Carrying a lower bound's operators from one geometry to the next: the π and unpaired electrons of the radical [N]=NO with its N1–N2 bond stretched to 2.20 Å

The radical HN₂O (SMILES [N]=NO, with its heavy atoms numbered from the left), with its N1–N2 bond stretched from 1.16 to 2.20 Å. It lies in the xy plane. Bond lengths in Å: N2–O 1.35. We keep 5 electrons in 4 localized ROHF/6-31G* orbitals of the doublet, and freeze the other 18. Filled in the mean field: 1 = πz(N2–O), 2 = pz(N1). Half filled: 3 = p(N1). Empty: 4 = πz*(N2–O).

Let a_p and b_p remove an up and a down electron from orbital p, and E_pq = a_p†a_q + b_p†b_q. Then H = Σ h_pq E_pq + ½ Σ (pq|rs) (E_pq E_rs − δ_qr E_ps) is defined by these rounded integrals, with h_pq = h_qp and (pq|rs) = (qp|rs) = (rs|pq). Any others are set to zero. That can drop small repulsion integrals, apart from their mean field, which we add to h. With that and the rounding, this H is only a model of the active space. Energies are in millihartree.
h11 = −1805, h22 = −2012, h33 = −2037, h44 = −1379, h12 = 3, h14 = 49, h24 = 49
(11|11) = 678, (11|22) = 170, (11|33) = 168, (11|44) = 446, (22|22) = 664, (22|33) = 612, (22|44) = 229, (33|33) = 697, (33|44) = 225, (44|44) = 662
(14|14) = 97, (23|23) = 34, (24|24) = 8
(11|12) = −5, (11|14) = −117, (11|24) = 22, (22|12) = −4, (22|14) = 23, (22|24) = −46, (33|12) = −4, (33|14) = 22, (33|24) = −41, (44|12) = 8, (44|14) = 83, (44|24) = 35
(12|14) = 7, (14|24) = 5, (23|34) = −4

E₀ is the lowest energy of this finite-basis H for 5 electrons with total spin 1/2. ⟨H⟩ is linear in the moments γ_pq = ⟨E_pq⟩ and Γ(pq|rs) = ⟨E_pq E_rs⟩ − δ_qr γ_ps, the spin-free one- and two-electron reduced density matrices (RDMs). As H is real, we can take the state to be real, with γ_pq = γ_qp and Γ(pq|rs) = Γ(rs|pq) = Γ(qp|sr). Minimizing ⟨H⟩ over all values of the moments that meet a chosen set of necessary conditions is a semidefinite program, and gives a lower bound (the variational 2-RDM method, or bootstrap).

Our operators are the excitations E_pq, the triplet excitations M_pq = √6 b_p†a_q, the singlet pairs S_pq = b_q a_p + b_p a_q, the triplet pairs T_pq = √6 a_q a_p, the hole pairs S† and T†, and c_p = √2 a_p and c†. The square roots only clear fractions. Averaging a state over all directions of its spin leaves γ and Γ unchanged, so we always do so, for trial states too. Then γ and Γ determine the averages of our operators' products. Normal ordering gives
⟨E_pq†E_rs⟩ = δ_pr γ_qs + Γ(qp|rs)
⟨M_pq†M_rs⟩ = 3δ_pr γ_qs − Γ(qp|rs) − 2Γ(qs|rp)
⟨S_pq†S_rs⟩ = Γ(pr|qs) + Γ(ps|qr)
⟨T_pq†T_rs⟩ = Γ(pr|qs) − Γ(ps|qr)
For holes, add 2δ_pq w_rs + 2δ_rs w_pq − δ_ps w_rq − δ_rq w_ps to each Γ(pq|rs), where w = δ − γ.

The N-representability conditions that we impose are:
- Sum rules, two for the number of electrons and one for the total spin: Σ γ_pp = 5, Σ_r Γ(pq|rr) = 4γ_pq and Σ Γ(pq|qp) = −4.
- Box bounds: 0 ≤ γ_pp ≤ 2, 0 ≤ Γ(pp|qq) ≤ 4, and any other γ is within ±1 and Γ within ±2.
- ⟨A†A⟩ ≥ 0 for each single operator A above.
- The square O†O has ⟨O†O⟩ ≥ 0 for every real combination O of the operators in a chosen basis, so that their moment matrix ⟨A†B⟩ is positive semidefinite. It has a block for each type of operator, and the constant 1 counts as type E. Complete blocks give the P (S, T), Q (S†, T†) and G (E, M) conditions.

This H is small enough to diagonalize, so we do that first. To make a trial state, we take the main kets of the exact lowest state, and optimize and round their amplitudes. This trial state, which we don't normalize, gives an upper bound. In its kets, pq creates the singlet pair a_p†b_q† + a_q†b_p†, pp creates a_p†b_p†, and a lone p creates a_p†.
ψ = 500|11 22 3⟩ − 48|22 44 3⟩ + 21|14 22 3⟩ + 5|11 23 4⟩ − 3|11 44 3⟩ + 3|12 44 3⟩
Its energy is U ≈ −6132.536, and its correlation energy, counted from its first ket, is 9.5. The orbitals hold 1.98, 2.00, 1.00 and 0.02 electrons. By the gap we mean U minus the lower bound, and by a gain or loss a rise or fall of the lower bound. We also solve with complete blocks beforehand, and use that bound and E₀ to judge our progress and decide when to stop.

We start with an empty basis. The bound is then −8266.

At each step we look for single operators or small groups that would rule out the current minimizer, and shortlist them, mainly by cheap estimates that use ψ. We try each candidate by solving again, and keep the one that raises the bound most per operator. Those that we show or work through are picked afterwards: the winner, and a sample that favours large gains and violations. Choices are made before rounding, and ties or very near ties are broken arbitrarily. Gains, losses and computed bounds follow from the rounded gaps, so a very small gain or loss shows as zero. Moments, matrix entries, weights and other diagnostics are each rounded from unrounded values, so they can disagree in the last digits, or show as zero when small. Numbers are computed in floating point unless they are called proved. Proved bounds are rounded outwards, and the windows between them come from the printed numbers, as do percentages. By the minimizer we mean the optimal moments, taken near their analytic centre if they aren't unique.

The dual solution is a certificate: it writes ⟨H⟩ as the bound plus nonnegative terms, such as weighted squares. A term's slack is its value in ψ, so the slacks add up to the gap and show where the bound, or ψ, falls short. In a tight certificate, an operator's square can therefore have a large weight only if the operator nearly annihilates ψ. A certificate's split into squares isn't unique, so squares that we quote in different places can come from different splits.

Step 1. The gap is 2133. We try 22 candidates, and show 8.
Terms with most slack, taking at most one from each block: 232(2 − Γ(11|14)) has 445; 168(2 + Γ(14|44)) has 335.
(a) The minimizer has Γ(11|14) = 2 (0.08 in ψ; coefficient −234 in ⟨H⟩, counting every term with this moment), γ14 = −1 (0.08 in ψ; coefficient 98 in ⟨H⟩), γ11 = 1.5, γ44 = 1, Γ(11|11) = 1, Γ(11|44) = 1 and Γ(14|41) = −0.5. For O = S11† − S14†,
⟨O†O⟩ = [4 − 4γ11 + 2Γ(11|11)] + [2 − γ11 − γ44 + Γ(11|44) + Γ(14|41)] − 2[2Γ(11|14) − 2γ14] = 0.00 + 0.00 − 12.00 = −12.00, against less than 0.1 in ψ.
Adding S11† and S14† would constrain Γ(11|14) and γ14, whose box-bound terms have slack 445 + 97 = 542. They gain 832.
(b) The minimizer has Γ(11|14) = 2 (0.08 in ψ; coefficient −234 in ⟨H⟩) and Γ(12|41) = −2 (0.01 in ψ; coefficient 14 in ⟨H⟩). For A = M11, B = M14 and C = M24,
⟨A†A⟩ = 3γ11 − 3Γ(11|11) = 1.5
⟨A†B⟩ = 3γ14 − 3Γ(11|14) = −9, ⟨B†B⟩ = 3γ44 − 2Γ(11|44) − Γ(14|41) = 1.5
⟨A†C⟩ = −Γ(11|24) − 2Γ(12|41) = 6, ⟨B†C⟩ = −2Γ(12|44) − Γ(14|42) = 6, ⟨C†C⟩ = 3γ44 − 2Γ(22|44) − Γ(24|42) = 1
So O = A + B − 0.9C has ⟨O†O⟩ = −36, against less than 0.1 in ψ.
Adding M11, M14 and M24 would constrain Γ(11|14), Γ(11|24), γ14, Γ(12|44) and 2 more, whose box-bound terms have slack 445 + 136 + 97 + 39 + 48 = 765. They gain 792.
(c) The minimizer has Γ(14|44) = −2 (−0.01 in ψ; coefficient 166 in ⟨H⟩) and Γ(44|44) = 0. For O = M14 − 0.9 M44,
⟨O†O⟩ = [3γ44 − 2Γ(11|44) − Γ(14|41)] + 0.81[3γ44 − 3Γ(44|44)] + 5.4Γ(14|44) = 1.50 + 2.43 − 10.80 = −6.87, against 0.02 in ψ.
Adding M14 and M44 would constrain Γ(14|44), whose box-bound term has slack 335. They gain 246.
Gains from other candidates: E14, E41 and E44 → 507; M11 and M14 → 693; S11 and S14 → 417; S14, S24 and S44 → 597; S14† and S44† → 197.
We keep S11† and S14†. Since S11† puts an electron into the nearly full πz(N2–O), it nearly annihilates ψ, and its square averages to only 0.036 there. The new certificate has S11† in the square of S11† − 0.7 S14†, with weight 99.

Step 2. The gap is 1301. We try 22 candidates, and show 10.
Terms with most slack: 121(2 + Γ(14|44)) has 240; 95(2 + Γ(24|44)) has 189.
(a) The minimizer has Γ(14|14) = −2 (−0.19 in ψ; coefficient 97 in ⟨H⟩), γ44 = 1 (0.02 in ψ), γ11 = 1.5, Γ(11|11) = 1 and Γ(44|44) = 0. For O = S11† + S44†,
⟨O†O⟩ = [4 − 4γ11 + 2Γ(11|11)] + [4 − 4γ44 + 2Γ(44|44)] + 4Γ(14|14) = 0.00 + 0.00 − 8.00 = −8.00, against 3.2 in ψ.
Adding S44† would constrain Γ(14|44) and Γ(14|14), whose box-bound terms have slack 240 + 176 = 416. It gains 280.
(b) The minimizer has Γ(12|41) = −2 (0.01 in ψ; coefficient 14 in ⟨H⟩) and Γ(11|24) = −2 (−0.02 in ψ; coefficient 44 in ⟨H⟩). For A = S14† and B = S12†,
⟨A†A⟩ = 2 − γ11 − γ44 + Γ(11|44) + Γ(14|41) = 0
⟨A†B⟩ = −γ24 + Γ(11|24) + Γ(12|41) = −4, ⟨B†B⟩ = 2 − γ11 − γ22 + Γ(11|22) + Γ(12|21) = 0.80
So O = A + 0.9B has ⟨O†O⟩ = −6.6, against 0.01 in ψ.
Adding S12† would constrain Γ(11|24), Γ(12|41), Γ(11|12) and γ12, whose box-bound terms have slack 136 + 28 + 13 + 8 = 185. It gains 67.
Gains from other candidates: E14 and E44 → 156; M14 and M44 → 156; M22 and M24 → 125; S12, S14 and S44 → 301; S14, S24 and S44 → 464; S12†, S24† and S44† → 621; S24† → 92; S24† and S44† → 517.
We keep S44†, which puts a singlet pair into πz*(N2–O). The new certificate has S44† in the square of S14† + 0.8 S11† + 0.35 S44†, with weight 87, and its cross terms with S44† supply all of the coefficient 97 of Γ(14|14) in ⟨H⟩.

In tables, O combines the new operators, and perhaps some already in the basis, so that its square has a negative average at the minimizer.

Steps 3 to 12, showing only what we keep:
step | gap | add | O | ⟨O†O⟩ | in ψ | gain
3 | 1021 | S24† | S14† + S24† | −10 | <0.1 | 237
4 | 784 | S12† | S12† + S14† | −8.6 | 0.01 | 104
5 | 680 | T12, T14 | T14 + 0.7 T12 | −4.2 | 2.9 | 169
6 | 511 | S22†, S33† | S22† + S33† | −8.0 | <0.01 | 125
7 | 386 | S14, S44 | S14 + S44 | −4.5 | 0.01 | 123
8 | 262.5 | S24 | S44 + 0.7 S24 | −1.2 | 0.05 | 26.6
9 | 235.9 | T12†, T14† | T14† + 0.9 T12† | −5.5 | 0 | 164.2
10 | 71.7 | T24† | T14† + T24† | −8.0 | <0.01 | 30.5
11 | 41.2 | S23†, S34† | S23† − 0.9 S34† | −4.3 | 0.77 | 20.2
12 | 20.98 | T24 | T24 − 0.8 T14 | −3.4 | 0.07 | 5.13

Step 13. The gap is 15.85. We try 29 candidates, and show 5.
Slack in each block or other part of the certificate, leaving out any that rounds to zero: single operators 0.1, S 3.9, S† 10.9, T 1.0.
Terms with most slack: the square of S11† + 0.33 S44† − 0.22 S14† + 0.13 S22† + … with weight 46 has 10.9; the square of S44 + 0.28 S24 + 0.24 S14 with weight 126 has 3.9.
Gains from some candidates: E12, E33 and E44 → 1.21; M12 and M22 → 0.25; S12 → 0.34; T13† and T23† → 0.00; T23† and T34† → 0.39.
A larger group can help where its members can't. So when progress is slow, we may also add many of a block's operators at once, and repeatedly drop those that the certificate needs least. Of the groups along the way that are small enough for one step (never over 14) and keep over 15% of the gain that the pruning starts with, we take the one that gains most per operator. Blocks that are hardly violated or lack fewer than four operators are left out. A dash means that the operators added gain too little to be worth pruning, or that pruning left no such group.
block | lowest eigenvalue if complete | missing operators | gain from all | group left by pruning | its gain | per operator
E | −1.5 | 17 | 12.80 | 1, E11, E44 | 9.70 | 3.23
M | −1.4 | 16 | 1.64 | M12, M14, M22, M24, M31, M33, M34, M41, M42, M44 | 1.56 | 0.16
S | −0.16 | 7 | 0.62 | – | – | –
c† | −0.0057 | 4 | 0.00 | – | – | –
We keep the constant, E11 and E44.

Steps 14 to 16, showing only what we keep:
step | gap | add | O | ⟨O†O⟩ | in ψ | gain
14 | 6.15 | S11 | S44 + 0.1 S11 | −0.050 | 0.0005 | 4.89
15 | 1.256 | S12 | S44 + 0.2 S12 + 0.1 S11 | −0.057 | 0.070 | 0.536
16 | 0.720 | E24 | E44 + 0.99 E11 + 0.5 E24 − 2 | −0.0051 | 0.0011 | 0.194

With 24 operators added, the gap is 0.526. We stop here, and accept this gap against the 0.161 that complete blocks would leave. We try removing each operator in turn, and drop T12, T14 and T24, which add little. The gap is then 0.526.

The sum-of-squares certificate for the conditions that we chose, rounded to rational numbers and verified in exact arithmetic, proves E₀ ≥ −6133.063. These are some of its main squares:
weight | operator | slack
194 | S14† − 0.37 S11† + 0.13 S12† + … | 0.0001
136 | S11† + 0.1 S44† + 0.06 S12† + … | 0.005
128 | S44 + 0.23 S14 + 0.21 S24 + 0.09 S11 + … | 0.12
57 | E11 + 0.98 E44 + 0.31 E24 − 2.02 | 0.05
Since S14† puts an electron into the nearly full πz(N2–O), it nearly annihilates ψ, and its square averages to only 0.0070 there.
To see why S11† and S44† go together, note that S11†|22 44 3⟩ = S44†|11 22 3⟩. These kets have amplitudes −48 and 500 in ψ, so they cancel in S11† + 0.096 S44†. Its square averages to 0 in ψ, against 0.036 for S11† alone.
Note that S44|22 44 3⟩ = S11|11 22 3⟩. These kets have amplitudes −48 and 500 in ψ, so they cancel in S44 + 0.096 S11. Its square averages to 0.00044 in ψ, against 0.037 for S44 alone.

With the trial state, we have proved −6133.063 ≤ E₀ ≤ −6132.536, a window of 0.527, or 5.5% of ψ's correlation energy. Our earlier diagonalization gave E₀ ≈ −6132.544, so the lower bound is off by 0.519 and the upper by 0.008.

The next geometry: the π and unpaired electrons of the radical [N]=NO with its N1–N2 bond stretched to 1.85 Å. We number each geometry's orbitals to match the last as well as we can, by their names, integrals and mean-field density, and carry each operator over by those numbers. H now has these integrals:
h11 = −1907, h22 = −1972, h33 = −2013, h44 = −1556, h12 = −1, h14 = 24, h24 = 91
(11|11) = 684, (11|22) = 201, (11|33) = 190, (11|44) = 430, (22|22) = 607, (22|33) = 582, (22|44) = 311, (33|33) = 690, (33|44) = 287, (44|44) = 624
(12|12) = 4, (14|14) = 90, (23|23) = 31, (24|24) = 52, (34|34) = 3
(11|12) = −11, (11|14) = −117, (11|24) = 55, (22|12) = −9, (22|14) = 36, (22|24) = −94, (33|12) = −9, (33|14) = 31, (33|24) = −94, (44|12) = 23, (44|14) = 76, (44|24) = 80
(12|14) = 16, (12|24) = 10, (14|24) = 13, (23|34) = −9

As before, we first diagonalize H, solve with complete blocks, and make a trial state:
ψ = 100|11 22 3⟩ − 9|22 44 3⟩ − 6|11 44 3⟩ − 5|11 34 2⟩ + 3|14 22 3⟩ + 2|12 44 3⟩
Its energy is U ≈ −6183.010, and its correlation energy, counted from its first ket, is 12.0. The orbitals hold 1.98, 1.99, 1.00 and 0.03 electrons.

With the same 21 operators, the bound is −6195.91 and the gap is 12.90. This is what removing some of them would lose, for the last H and for this one:
operator | loss before | loss now
S14 | 132.0 | 104.7
S44 | 103.5 | 218.9
S14† | 345 | 456
S33† | 84.0 | 103.9
T12† | 4.15 | 27.1
T24† | 31.9 | 97.1

If a square averages to −v at the minimizer, forcing it up to zero should raise the bound by about kv²/2, where k is its stiffness. A new operator often gains more than that, since it allows other squares too. One extra solve gives the stiffness of every square: 1/k = gᵀ(∇²Φ)⁻¹g, where g is the gradient of that average with respect to the independent moments, and Φ = −μ Σ log det is the interior-point solver's barrier, summed over the blocks and scalar inequalities, at the central path's point with μ = gap/200. These estimates can be a poor guide, so we leave them out at steps where box bounds account for much of the gap, and out of a step's table, or its set of worked examples, if that has an estimate far above the gap.

Step 1. The gap is 12.90. We try 22 candidates, and show 9.
Terms with most slack: the square of S22† + 0.28 S44† + 0.19 S14† + 0.18 S11† + … with weight 49 has 7.8; the square of E11 + 0.71 E44 + 0.41 E24 − 2.11 with weight 89 has 1.7; the square of S44 + 0.66 S24 + 0.17 S14 + 0.08 S11 + … with weight 107 has 1.6.
add | lowest eigenvector of the enlarged matrix | eigenvalue −v | eigenvector's square in ψ | k | kv²/2 | gain
E21 | 0.8 E21 − 0.6 E44 − 0.2 E24 + 0.04 + … | −0.046 | 0.038 | 25 | 0.03 | 0.31
E42 | 0.6 E24 + 0.3 E44 + 0.1 E42 − 0.7 + … | −0.010 | 0.036 | 2400 | 0.12 | 1.44
M12, M22 | 0.8 M22 + 0.6 M12 | −0.23 | 0.047 | 6.9 | 0.18 | 0.25
M14, M24, M42 | 0.8 M24 + 0.5 M14 − 0.2 M42 | −0.33 | 0.18 | 10 | 0.54 | 1.29
M22, M44 | 0.9 M22 + 0.5 M44 | −0.095 | 0.018 | 47 | 0.21 | 0.36
M24, M42 | M24 − 0.2 M42 | −0.17 | 0.22 | 54 | 0.78 | 1.14
S22 | 0.9 S44 + 0.3 S14 + 0.2 S22 − 0.2 S24 + … | −0.18 | 0.13 | 150 | 2.4 | 6.41
S13† | 0.7 S13† + 0.7 S23† − 0.1 S34† | −0.10 | 0.015 | 0.032 | <0.01 | 0.00
T23†, T34† | T23† − 0.1 T34† | −0.062 | 0.039 | 96 | 0.18 | 0.55
We keep S22, which takes a singlet pair from pz(N1).

Step 2. The gap is 6.49. We try 22 candidates, and show 7.
Terms with most slack: the square of E11 + 0.83 E44 + 0.68 E24 − 2.13 with weight 126 has 2.9; the square of S44 + 0.42 S24 + 0.17 S14 + 0.09 S22 + … with weight 106 has 1.3; the square of S23† − 0.16 S34† with weight 55 has 0.8.
add | eigenvector | −v | in ψ | k | kv²/2 | gain
E32, E34 | E34 − 0.3 E32 | −0.090 | 0.044 | 340 | 1.4 | 1.48
E33 | 0.5 E11 + 0.4 E44 − 0.4 E33 − 0.6 + … | −0.0025 | 0.0054 | 23000 | 0.07 | 0.51
E42 | 0.8 E24 + 0.3 E44 + 0.1 E42 − 0.5 + … | −0.0045 | 0.020 | 2300 | 0.02 | 0.49
M24, M33, M42 | M24 + 0.1 M33 − 0.1 M42 | −0.10 | 0.052 | 200 | 1.0 | 0.83
M24, M33, M44 | 0.7 M24 − 0.7 M44 + 0.1 M33 | −0.11 | 0.033 | 140 | 0.85 | 1.14
S23, S34 | S34 − 0.3 S23 | −0.079 | 0.046 | 290 | 0.90 | 0.86
T23†, T34† | T23† − 0.2 T34† | −0.070 | 0.046 | 350 | 0.86 | 1.14
We keep E32 and E34. Note that E34|11 34 2⟩ = −2 E32|11 22 3⟩. These kets have amplitudes −5 and 100 in ψ, so they cancel in E34 − 0.1 E32. Its square averages to 0.013 in ψ, against 0.023 for E34 alone. The new certificate has E32 in the square of E34 − 0.19 E32, with weight 24, and its cross terms with E32 supply −9.2 of the coefficient −18 of Γ(23|34) in ⟨H⟩.

Step 3. The gap is 5.01. We try 22 candidates, and show 8.
add | eigenvector | −v | in ψ | k | kv²/2 | gain
E22 | 0.3 E11 + 0.3 E44 + 0.1 E22 − 0.9 + … | −0.00064 | 0.0010 | 2600000 | 0.53 | 0.73
E33 | 0.6 E33 − 0.4 E44 − 0.4 E11 − 0.4 E24 + … | −0.0056 | 0.0044 | 7700 | 0.12 | 0.73
E42 | 0.8 E24 + 0.3 E44 + 0.09 E42 − 0.5 + … | −0.0044 | 0.010 | 2100 | 0.02 | 0.53
M24, M33, M42 | M24 − 0.1 M42 + 0.08 M33 | −0.046 | 0.029 | 320 | 0.34 | 0.22
M24, M33, M44 | 0.7 M44 − 0.7 M24 − 0.05 M33 | −0.044 | 0.011 | 160 | 0.15 | 0.24
M24, M44 | 0.8 M44 − 0.6 M24 | −0.036 | 0.012 | 160 | 0.10 | 0.18
S33 | 0.9 S44 − 0.2 S14 + 0.2 S33 + 0.2 S24 + … | −0.0013 | 0.016 | 140 | <0.01 | 0.00
T23†, T34† | T23† − 0.1 T34† | −0.017 | 0.020 | 1100 | 0.16 | 0.23
We keep E22, which counts the electrons in pz(N1). The sum E11 + E22 + E44 counts the electrons in πz(N2–O), pz(N1) and πz*(N2–O) together, and that number fluctuates much less than its parts: its variance is 0 in ψ, against 0.020 for E22 alone. The new certificate has E22 in the square of E11 + 0.94 E44 + 0.58 E24 + 0.25 E22 − 2.58, with weight 155, and its cross terms with E22 supply 46 of the coefficient 182 of γ24 in ⟨H⟩.

With 4 operators added, the gap is 4.28. We stop here, and accept this gap against the 2.896 that complete blocks would leave. We try removing each operator in turn, but drop none.

The sum-of-squares certificate for the conditions that we chose, rounded to rational numbers and verified in exact arithmetic, proves E₀ ≥ −6187.30. These are some of its main squares:
weight | operator | slack
155 | E11 + 0.94 E44 + 0.58 E24 − 2.58 + … | 1.67
142 | S11† + 0.1 S44† + 0.08 S12† + 0.06 S24† + … | 0.06
100 | S44 + 0.43 S24 + 0.2 S14 + 0.09 S22 + … | 1.05
43 | S22† − 0.4 S24† + 0.18 S33† + 0.09 S44† + … | 0.30
Note that S11†|22 44 3⟩ = S44†|11 22 3⟩. These kets have amplitudes −9 and 100 in ψ, so they cancel in S11† + 0.09 S44†. Its square averages to 0 in ψ, against 0.032 for S11† alone.

With the trial state, we have proved −6187.30 ≤ E₀ ≤ −6183.01, a window of 4.29, or 36% of ψ's correlation energy. Our earlier diagonalization gave E₀ ≈ −6183.10, so the lower bound is off by 4.20 and the upper by 0.09.

The next geometry: the π and unpaired electrons of the radical [N]=NO with its N1–N2 bond stretched to 1.55 Å. The orbitals are now 1 = pz(O), 2 = πz(N1–N2), 3 = p(N1), 4 = πz*(N1–N2). H now has these integrals:
h11 = −2059, h22 = −1940, h33 = −1937, h44 = −1773, h12 = −48, h14 = 7, h24 = −44
(11|11) = 718, (11|22) = 259, (11|33) = 217, (11|44) = 357, (22|22) = 501, (22|33) = 501, (22|44) = 471, (33|33) = 680, (33|44) = 419, (44|44) = 539
(12|12) = 11, (14|14) = 57, (23|23) = 22, (24|24) = 162, (34|34) = 13
(11|12) = 4, (11|14) = 118, (11|24) = −76, (22|12) = −6, (22|14) = −58, (22|24) = 54, (33|12) = −28, (33|14) = −50, (33|24) = 140, (44|12) = 20, (44|14) = −51, (44|24) = −58
(12|14) = −9, (12|24) = −39, (13|23) = −3, (13|34) = −3, (14|24) = 2, (23|34) = 15

As before, we first diagonalize H, solve with complete blocks, and make a trial state:
ψ = 50|11 22 3⟩ − 16|11 44 3⟩ + 9|11 34 2⟩ − 2|22 34 1⟩ − 2|22 44 3⟩ − |12 44 3⟩
Its energy is U ≈ −6346.520, and its correlation energy, counted from its first ket, is 59. The orbitals hold 1.99, 1.77, 1.00 and 0.24 electrons.

With the same 25 operators, the bound is −6382.3 and the gap is 35.8. This is what removing some of them would lose, for the last H and for this one:
operator | loss before | loss now
E44 | 52.3 | 0.7
S12 | 1.98 | 0.6
S14 | 95.8 | 12.3
S22 | 6.23 | 31.5
S12† | 21.33 | 190.6
S14† | 418 | 497

Step 1. The gap is 35.8. We try 22 candidates, and show 8.
Terms with most slack: 6.0(2 − Γ(13|32)) has 12; 6.0(2 − Γ(13|34)) has 12.
(a) The minimizer has Γ(13|34) = 2 (0.04 in ψ; coefficient −6 in ⟨H⟩), γ11 = 1.88, γ14 = 0.07, γ44 = 0.26, Γ(13|31) = −1.07 and Γ(34|43) = −0.13. For O = E34 − 0.8 E31,
⟨O†O⟩ = [γ44 + Γ(34|43)] + 0.64[γ11 + Γ(13|31)] − 1.6[γ14 + Γ(13|34)] = 0.13 + 0.52 − 3.31 = −2.66, against 0.73 in ψ.
Adding E31 would constrain Γ(13|32) and Γ(13|34), whose box-bound terms have slack 12.1 + 11.7 = 23.8. It gains 21.4.
(b) The minimizer has Γ(13|32) = 2 (−0.01 in ψ; coefficient −6 in ⟨H⟩). For A = S13† and B = S23†,
⟨A†A⟩ = 2 − γ11 − γ33 + Γ(11|33) + Γ(13|31) = 0
⟨A†B⟩ = −γ12 + Γ(12|33) + Γ(13|32) = 2.02, ⟨B†B⟩ = 2 − γ22 − γ33 + Γ(22|33) + Γ(23|32) = 0.10
So O = A − B has ⟨O†O⟩ = −3.9, against 0.14 in ψ.
Adding S13† would constrain Γ(13|32) and Γ(13|34), whose box-bound terms have slack 12.1 + 11.7 = 23.8. It gains 23.1.
(c) The minimizer has Γ(13|32) = 2 (−0.01 in ψ; coefficient −6 in ⟨H⟩). For A = T13† and B = T23†,
⟨A†A⟩ = 6 − 3γ11 − 3γ33 + Γ(11|33) − Γ(13|31) = 0.19
⟨A†B⟩ = −3γ12 + Γ(12|33) − Γ(13|32) = −2.09, ⟨B†B⟩ = 6 − 3γ22 − 3γ33 + Γ(22|33) − Γ(23|32) = 0.09
So O = A + B has ⟨O†O⟩ = −3.9, against 0.28 in ψ.
Adding T13† and T23† would constrain Γ(13|32), whose box-bound term has slack 12.1. They gain 11.5, though neither helps alone.
Gains from other candidates: M13 and M23 → 10.2; M13, M23 and M43 → 17.2; S13 and S34 → 9.3; S33 → 0.9; T13†, T23† and T34† → 20.2.
We keep S13†, which puts a singlet pair into pz(O) and p(N1).

Step 2. The gap is 12.73. We try 22 candidates, and show 9.
Terms with most slack: the square of M22 with weight 17 has 2.8; the square of S22† + 0.5 S44† − 0.46 S24† + 0.45 S33† + … with weight 38 has 2.1; the square of E11 + 0.7 E44 − 0.43 E24 − 2.79 + … with weight 31 has 1.9.
(a) The minimizer has Γ(13|34) = 0.32 (0.04 in ψ; coefficient −6 in ⟨H⟩) and Γ(34|43) = −0.17 (−0.03 in ψ; coefficient 13 in ⟨H⟩). For A = E34, B = E31 and C = E32,
⟨A†A⟩ = γ44 + Γ(34|43) = 0.10
⟨A†B⟩ = γ14 + Γ(13|34) = 0.40, ⟨B†B⟩ = γ11 + Γ(13|31) = 0.89
⟨A†C⟩ = γ24 + Γ(23|34) = −0.30, ⟨B†C⟩ = γ12 + Γ(13|32) = 0.01, ⟨C†C⟩ = γ22 + Γ(23|32) = 0.90
So O = A − 0.4B + 0.3C has ⟨O†O⟩ = −0.18, against 0.17 in ψ.
Adding E31 would give the enlarged matrix the lowest eigenvalue −0.15, whose eigenvector's square has stiffness 96, which suggests a gain of 1.1. It gains 1.08.
(b) The minimizer has Γ(24|24) = −0.64 (−0.55 in ψ; coefficient 162 in ⟨H⟩) and Γ(22|24) = −0.21 (−0.15 in ψ; coefficient 108 in ⟨H⟩). For A = E24, B = E42, C = E22 and D = E11,
⟨A†A⟩ = γ44 + Γ(24|42) = 0.242
⟨A†B⟩ = Γ(24|24) = −0.643, ⟨B†B⟩ = γ22 + Γ(24|42) = 1.72
⟨A†C⟩ = γ24 + Γ(22|24) = −0.34, ⟨B†C⟩ = Γ(22|24) = −0.21, ⟨C†C⟩ = γ22 + Γ(22|22) = 3.52
⟨A†D⟩ = Γ(11|24) = −0.20, ⟨B†D⟩ = Γ(11|24) = −0.20, ⟨C†D⟩ = Γ(11|22) = 3.36, ⟨D†D⟩ = γ11 + Γ(11|11) = 3.67
So O = A + 0.4B + 0.3C − 0.2D has ⟨O†O⟩ = −0.079, against 0.020 in ψ.
Adding E42 would give eigenvalue −0.079 and stiffness 540, so we expect 1.7. It gains 4.87.
Gains from other candidates: E14 → 0.71; E43 → 0.45; M11 and M22 → 0.10; M21 and M22 → 0.08; M22 and M24 → 1.60; M42 and M44 → 0.43; S33 → 0.90.
We keep E42, which moves an electron from πz(N1–N2) to πz*(N1–N2). Note that E24|11 44 3⟩ = E42|11 22 3⟩. These kets have amplitudes −16 and 50 in ψ, so they cancel in E24 + 0.32 E42. Its square averages to 0.031 in ψ, against 0.20 for E24 alone. The new certificate has E42 in the square of E24 − 0.66 E44 + 0.35 E42 + 2.2 + …, with weight 73, and its cross terms with E42 supply 51 of the coefficient 162 of Γ(24|24) in ⟨H⟩.

Steps 3 and 4, showing only what we keep:
step | gap | add | O | ⟨O†O⟩ | in ψ | gain
3 | 7.86 | E14 | E14 + 0.7 E24 + 0.2 E42 | −0.062 | 0.0087 | 1.20
4 | 6.66 | M24, M33, M42 | M24 − 0.3 M42 − 0.1 M33 | −0.050 | 0.040 | 2.04

With 6 operators added, the gap is 4.62. We stop here, and accept this gap against the 3.04 that complete blocks would leave. We try removing each operator in turn, and drop S14, which adds little. The gap is then 4.70.

The sum-of-squares certificate for the conditions that we chose, rounded to rational numbers and verified in exact arithmetic, proves E₀ ≥ −6351.23. These are some of its main squares:
weight | operator | slack
231 | S11† + 0.38 S14† + 0.06 S12† + 0.06 S44† + … | 0.02
73 | S24 − 0.74 S44 − 0.15 S22 + 0.04 S12 + … | 0.61
55 | E24 − 0.93 E44 − 0.72 E22 + 2.9 + … | 0.11
43 | M24 − 0.33 M42 − 0.14 M33 | 1.66

With the trial state, we have proved −6351.23 ≤ E₀ ≤ −6346.51, a window of 4.72, or 8.0% of ψ's correlation energy. Our earlier diagonalization gave E₀ ≈ −6346.80, so the lower bound is off by 4.43 and the upper by 0.29.

The next geometry: the π and unpaired electrons of the radical [N]=NO with its N1–N2 bond stretched to 1.35 Å. H now has these integrals:
h11 = −2129, h22 = −2048, h33 = −1936, h44 = −1819, h12 = −71, h14 = 10, h24 = 11
(11|11) = 738, (11|22) = 279, (11|33) = 244, (11|44) = 331, (22|22) = 519, (22|33) = 484, (22|44) = 519, (33|33) = 639, (33|44) = 474, (44|44) = 553
(12|12) = 9, (13|13) = 2, (14|14) = 41, (23|23) = 19, (24|24) = 171, (34|34) = 18
(11|12) = 11, (11|14) = 108, (11|24) = −67, (22|12) = −3, (22|14) = −54, (22|24) = 13, (33|12) = −25, (33|14) = −49, (33|24) = 117, (44|12) = 6, (44|14) = −48, (44|24) = −25
(12|24) = −37, (13|23) = −3, (13|34) = −3, (14|24) = −7, (23|34) = 14

As before, we first diagonalize H, solve with complete blocks, and make a trial state:
ψ = 200|11 22 3⟩ − 54|11 44 3⟩ + 19|11 34 2⟩ − 7|12 44 3⟩ + 5|11 24 3⟩ − 5|22 34 1⟩ − 5|22 44 3⟩
Its energy is U ≈ −6549.847, and its correlation energy, counted from its first ket, is 50. The orbitals hold 2.00, 1.85, 1.00 and 0.15 electrons.

With the same 30 operators, the bound is −6556.16 and the gap is 6.31. This is what removing some of them would lose, for the last H and for this one:
operator | loss before | loss now
E32 | 0.52 | 0.86
E34 | 0.52 | 0.86
E42 | 5.90 | 4.26
M24 | 2.00 | 1.47
M42 | 2.00 | 1.47
S12 | 0.96 | 1.46
S11† | 112.6 | 122.2
S23† | 13.54 | 12.69
S44† | 38.8 | 41.8
T14† | 98.2 | 141.5

Step 1. The gap is 6.31. We try 22 candidates, and show 5.
Slack by part: single operators 0.9, E 0.9, M 0.7, S 0.5, S† 3.1, T† 0.2.
(a) The minimizer has γ12 = 0.053 (0.023 in ψ; coefficient −142 in ⟨H⟩) and Γ(13|32) = 0.015 (−0.012 in ψ; coefficient −6 in ⟨H⟩). For A = T13† and B = T23†,
⟨A†A⟩ = 6 − 3γ11 − 3γ33 + Γ(11|33) − Γ(13|31) = 0
⟨A†B⟩ = −3γ12 + Γ(12|33) − Γ(13|32) = −0.15, ⟨B†B⟩ = 6 − 3γ22 − 3γ33 + Γ(22|33) − Γ(23|32) = 0.25
So O = A + 0.5B has ⟨O†O⟩ = −0.088, against 0.028 in ψ.
Adding T13† and T23† would give eigenvalue −0.067 and stiffness 240, so we expect 0.54. They gain 1.44, though neither helps alone.
(b) The minimizer has Γ(34|34) = −0.24 (0.00 in ψ; coefficient 18 in ⟨H⟩), Γ(33|33) = 0.04 and Γ(44|44) = 0.17. For O = S33 + 0.8 S44,
⟨O†O⟩ = 2Γ(33|33) + 1.28Γ(44|44) + 3.2Γ(34|34) = 0.08 + 0.22 − 0.77 = −0.47, against 0.18 in ψ.
Adding S33 would give eigenvalue −0.38 and stiffness 25, so we expect 1.8. It gains 1.72.
Gains from other candidates: E43 → 0.59; M14 → 0.98; M41 → 0.81.
We keep S33, which takes a singlet pair from p(N1).

Step 2. The gap is 4.59. We try 22 candidates, and show 10.
Slack by part: single operators 1.10, E 0.95, M 0.76, S 0.45, S† 1.31, T† 0.02.
Terms with most slack: the square of S23† − 0.71 S13† + 0.28 S34† with weight 12 has 0.9; the square of E34 + 0.29 E32 with weight 12 has 0.9; the square of M44 with weight 18 has 0.8.
(a) The minimizer has Γ(12|44) = 0.098 (0.04 in ψ; coefficient 12 in ⟨H⟩), Γ(22|44) = 0.007 (0.022 in ψ), Γ(11|44) = 0.32, Γ(14|41) = −0.15, Γ(14|42) = −0.045 and Γ(24|42) = −0.001. For O = S24 − 0.3 S14,
⟨O†O⟩ = [Γ(22|44) + Γ(24|42)] + 0.09[Γ(11|44) + Γ(14|41)] − 0.6[Γ(12|44) + Γ(14|42)] = 0.0060 + 0.0153 − 0.0318 = −0.0105, against 0.0069 in ψ.
Adding S14 would give eigenvalue −0.016 and stiffness 6800, so we expect 0.87. It gains 1.53.
(b) The minimizer has Γ(11|44) = 0.319 (0.299 in ψ), γ44 = 0.167 and Γ(14|41) = −0.149. For O = M14 + 0.3 M24,
⟨O†O⟩ = [3γ44 − 2Γ(11|44) − Γ(14|41)] + 0.09[3γ44 − 2Γ(22|44) − Γ(24|42)] − 0.6[2Γ(12|44) + Γ(14|42)] = 0.012 + 0.044 − 0.091 = −0.035, against 0.013 in ψ.
Adding M14 would give eigenvalue −0.052 and stiffness 310, so we expect 0.42. It gains 0.89.
(c) The minimizer has Γ(12|44) = 0.10 (0.04 in ψ; coefficient 12 in ⟨H⟩) and Γ(11|44) = 0.319 (0.299 in ψ). For A = E44, B = E11, C = E22 and D = E21,
⟨A†A⟩ = γ44 + Γ(44|44) = 0.334
⟨A†B⟩ = Γ(11|44) = 0.319, ⟨B†B⟩ = γ11 + Γ(11|11) = 3.968
⟨A†C⟩ = Γ(22|44) = 0.007, ⟨B†C⟩ = Γ(11|22) = 3.653, ⟨C†C⟩ = γ22 + Γ(22|22) = 3.656
⟨A†D⟩ = Γ(12|44) = 0.098, ⟨B†D⟩ = Γ(11|12) = 0.043, ⟨C†D⟩ = γ12 + Γ(12|22) = 0.073, ⟨D†D⟩ = γ11 + Γ(12|21) = 0.18
So O = A − 0.9B + 0.9C − 0.6D has ⟨O†O⟩ = −0.055, against 0.021 in ψ.
Adding E21 would give eigenvalue −0.019 and stiffness 4000, so we expect 0.72. It gains 0.79.
Gains from other candidates: E12 → 0.56; E12 and E21 → 0.91; M12 and M22 → 0.99; M22 → 0.08; M41 → 0.81; T13† and T23† → 1.43; c1† and c2† → 0.13.
We keep S14, which takes a singlet pair from pz(O) and πz*(N1–N2).

Step 3. The gap is 3.06. We try 22 candidates, and show 6.
Slack by part: single operators 0.45, E 0.05, M 1.40, S 0.40, S† 0.59, T† 0.17.
Terms with most slack: the square of M24 − 0.27 M42 − 0.12 M33 with weight 75 has 1.4; the square of S24 − 0.4 S44 − 0.21 S14 − 0.09 S22 + … with weight 128 has 0.32; the square of S14† + 0.93 S11† − 0.73 S12† − 0.19 S24† + … with weight 84 has 0.31.
add | eigenvector | −v | in ψ | k | kv²/2 | gain
M12, M22 | 0.7 M12 + 0.6 M22 + 0.4 M24 − 0.1 M42 + … | −0.034 | 0.010 | 190 | 0.11 | 0.13
M14, M41 | 0.7 M14 − 0.7 M24 + 0.2 M42 + 0.1 M33 + … | −0.026 | 0.016 | 240 | 0.08 | 1.49
M41 | M24 − 0.3 M42 − 0.1 M33 + 0.06 M41 | −0.017 | 0.014 | 4700 | 0.68 | 0.87
M44 | 0.9 M24 + 0.4 M44 − 0.2 M42 − 0.1 M33 | −0.0042 | 0.023 | 2400 | 0.02 | 0.03
S13, S23, S34 | S34 + 0.3 S23 − 0.1 S13 | −0.0090 | 0.064 | 580 | 0.02 | 0.00
T13†, T23† | T13† + 0.2 T23† | −0.017 | 0.0038 | 930 | 0.13 | 0.32
We keep M41, which moves an electron from pz(O) to πz*(N1–N2) and flips its spin.

Step 4. The gap is 2.189. We try 14 candidates, and show 6.
Slack by part: single operators 0.58, E 0.06, M 0.88, S 0.22, S† 0.42, T† 0.03.
add | eigenvector | −v | in ψ | k | kv²/2 | gain
E12 | 0.7 E12 − 0.4 E44 − 0.3 E14 − 0.3 E24 + … | −0.014 | 0.0017 | 2600 | 0.25 | 0.297
E21 | 0.6 E44 + 0.5 E22 − 0.5 E11 − 0.3 E21 + … | −0.0087 | 0.0044 | 2900 | 0.11 | 0.270
M12, M22 | 0.7 M12 + 0.7 M22 + 0.3 M24 − 0.09 M42 + … | −0.067 | 0.011 | 230 | 0.52 | 0.415
M14 | 0.8 M14 + 0.6 M24 − 0.1 M42 − 0.03 M33 + … | −0.028 | 0.0014 | 450 | 0.18 | 0.623
M22 | 0.8 M22 + 0.6 M24 − 0.2 M42 − 0.08 M33 + … | −0.011 | 0.035 | 920 | 0.056 | 0.070
T13†, T23† | T13† + 0.3 T23† | −0.027 | 0.0067 | 670 | 0.24 | 0.575
We keep M14, which moves an electron from πz*(N1–N2) to pz(O) and flips its spin. The new certificate has M14 in the square of M14 + 0.11 M24 − 0.03 M41 + …, with weight 56, and its cross terms with M14 supply −12 of the coefficient −14 of Γ(14|42) in ⟨H⟩.

With 4 operators added, the gap is 1.566. We stop here, and accept this gap against the 1.132 that complete blocks would leave. We try removing each operator in turn, and drop E32 and E34, which add little. The gap is then 1.566.

The sum-of-squares certificate for the conditions that we chose, rounded to rational numbers and verified in exact arithmetic, proves E₀ ≥ −6551.414. These are some of its main squares:
weight | operator | slack
110 | S24 − 0.33 S44 − 0.16 S14 − 0.07 S22 + … | 0.12
83 | M24 − 0.26 M42 − 0.11 M33 + 0.07 M14 + … | 0.85
51 | E44 + 0.93 E22 − 0.74 E24 − 3.31 + … | 0.07
4.9 | S44 + 0.45 S33 + 0.28 S22 − 0.08 S12 + … | 0.01

With the trial state, we have proved −6551.414 ≤ E₀ ≤ −6549.847, a window of 1.567, or 3.1% of ψ's correlation energy. Our earlier diagonalization gave E₀ ≈ −6549.865, so the lower bound is off by 1.549 and the upper by 0.018.

Here is a summary, with the gap that each H has if we give it the final basis, or complete blocks:
N1–N2 in Å | gap at first | added | dropped | kept | gap then | with the final basis | with complete blocks
2.2 | 2133 | 24 | 3 | 21 | 0.526 | 0.334 | 0.161
1.85 | 12.90 | 4 | 0 | 25 | 4.28 | 4.76 | 2.896
1.55 | 35.8 | 6 | 1 | 30 | 4.70 | 3.77 | 3.04
1.35 | 6.31 | 4 | 2 | 32 | 1.566 | 1.566 | 1.132